15 + 3 unequal charges on the sphere S² with the Coulomb repulsion 1/r

18 classical particles lie on the unit sphere in ℝ³: 15 of kind A with charge q = 1 and 3 of kind B with charge q = 6. A pair at chord distance r has the energy qq′ times 1/r. Enclose the lowest total energy E₀.

Bounds are rounded outwards (lower ones down, upper ones up). Unless stated otherwise, gaps come from the printed bounds.

With t = x·y = 1 − r²/2, two unit charges have f(t) = 1/(2 − 2t)^(1/2). The zonal polynomials of S² are P₁ = t, P₂ = (3t² − 1)/2, P₃ = (5t³ − 3t)/2, P₄ = (35t⁴ − 30t² + 3)/8, … By the addition theorem, Σ_ij z_i z_j P_k(t_ij) ≥ 0 for any weights z.

First take z = q. Then any h = Σ c_k P_k ≤ f with c₁, c₂, … ≥ 0 gives E₀ ≥ [1089c₀ − 123h(1)]/2, as Σq = 33 and Σq² = 123. That is the Delsarte–Yudin problem for M = 363/41 ≈ 8.854 equal particles. If their low multipoles vanished, a particle's partners would have Σ t^j = M⟨t^j⟩ − 1, with the uniform average ⟨t^j⟩, that is −1, 1.9512, −1, 0.7707, … The best h of degree m touches f at the nodes t of their Gauss or Radau rule, with weights w, and proves 61.5 Σ w f. The table uses the unrounded t and w.
m | t (w) | f(t) | lower bound
1 | −0.127 (7.85) | 0.6660 | 321.6
2 | −1 (1.84), 0.139 (6.02) | 0.5000, 0.7620 | 338.4
3 | −0.694 (3.29), 0.282 (4.56) | 0.5432, 0.8346 | 344.1

A single h touches f at the same t for all pairs, whatever their charges. Instead give pairs of the kinds a and b their own h_ab = c_ab + Σ G_k[a, b] P_k ≤ f. If the matrices G_k are positive semidefinite, each multipole term T_k = ½ Σ_ij q_i q_j G_k[a_i, a_j] P_k(t_ij) is nonnegative, and E is a constant plus Σ_pairs qq′(f − h_ab) + Σ T_k. A certificate of degree 4, checked in interval arithmetic, is
h_AA = 0.85209 + 0.6164 P₁ + 0.4113 P₂ + 0.2487 P₃ + 0.1017 P₄
h_AB = 0.81545 + 0.4825 P₁ + 0.2326 P₂ + 0.0816 P₃ + 0.014 P₄
h_BB = 0.77089 + 0.3777 P₁ + 0.1316 P₂ + 0.0268 P₃ + 0.002 P₄
The G_k pass an exact positivity test, with determinants 8.0×10⁻⁶, 2.4×10⁻⁵, 6.6×10⁻⁶, 7.4×10⁻⁶. The constant is qq′c_ab for each pair, less ½q² Σ_k G_k[a, a] for each particle:
E₀ ≥ 105 × 0.85209 + 270 × 0.81545 + 108 × 0.77089 − 7.5 × 1.3781 − 54 × 0.5381 = 353.50392.

Semidefinite programs give the best certificates. The middle columns are the dual optimum's nearest shell with at least 0.05 partners, as t (partners), and are uncertified.
degree | A around A | A around B | B around B | lower bound | seconds
1 | 0.048 (14) | −0.118 (15) | −0.312 (2) | 323.3 | 0.09
2 | 0.384 (11.54) | 0.142 (10.44) | −0.182 (2) | 341.9 | 0.1
4 | 0.688 (5.81) | 0.283 (9.26) | −0.192 (1.55) | 353.54 | 0.2
5 | 0.726 (4.37) | 0.351 (8.92) | −0.184 (0.88) | 355.23 | 0.2
7 | 0.759 (3.26) | 0.41 (7.95) | −0.5 (2) | 356.452 | 0.3
12 | 0.754 (3.32) | 0.42 (7.68) | −0.5 (2) | 356.480 | 0.6
20 | 0.755 (3.3) | 0.419 (7.7) | −0.5 (2) | 356.480 | 1.1

The best of 800 numerical descents (point group D3h) has its nearest pairs in these ranges (up to four in a row).
pairs | t (partners) | energy of all such pairs
A around A | 0.77 to 0.74 (3.2), 0.32 (0.8), 0.2 to 0.19 (2.4), 0.08 (0.4) | 86.522
A around B | 0.5 (2), 0.41 to 0.37 (6), −0.2 (4), −0.74 (2) | 207.828
B around B | −0.5 (2) | 62.354
So 356.480 ≤ E₀ ≤ 356.704. Relative to the correlation energy (the 126.3 saved over random positions), the gap is 10% with a single h of degree 3, and with matrices 26% at degree 1, 12% at 2, 2.5% at 4, 1.2% at 5, 0.20% at 7, 0.18% at 12 and 0.18% at 20.

From unrounded values, the last gap comes from f − h on AB pairs (36%), T₄ (15%), T₂ (14%), T₆ (11%) and other terms, each no larger (24% in all). In the degree-20 certificate, the top eigenvectors of G₁, G₂, …, times the charges, weight a B 4.41, 2.99, 1.53, 0.19, −0.83, −1.36, −1.14 times as much as an A, against the charge ratio 6.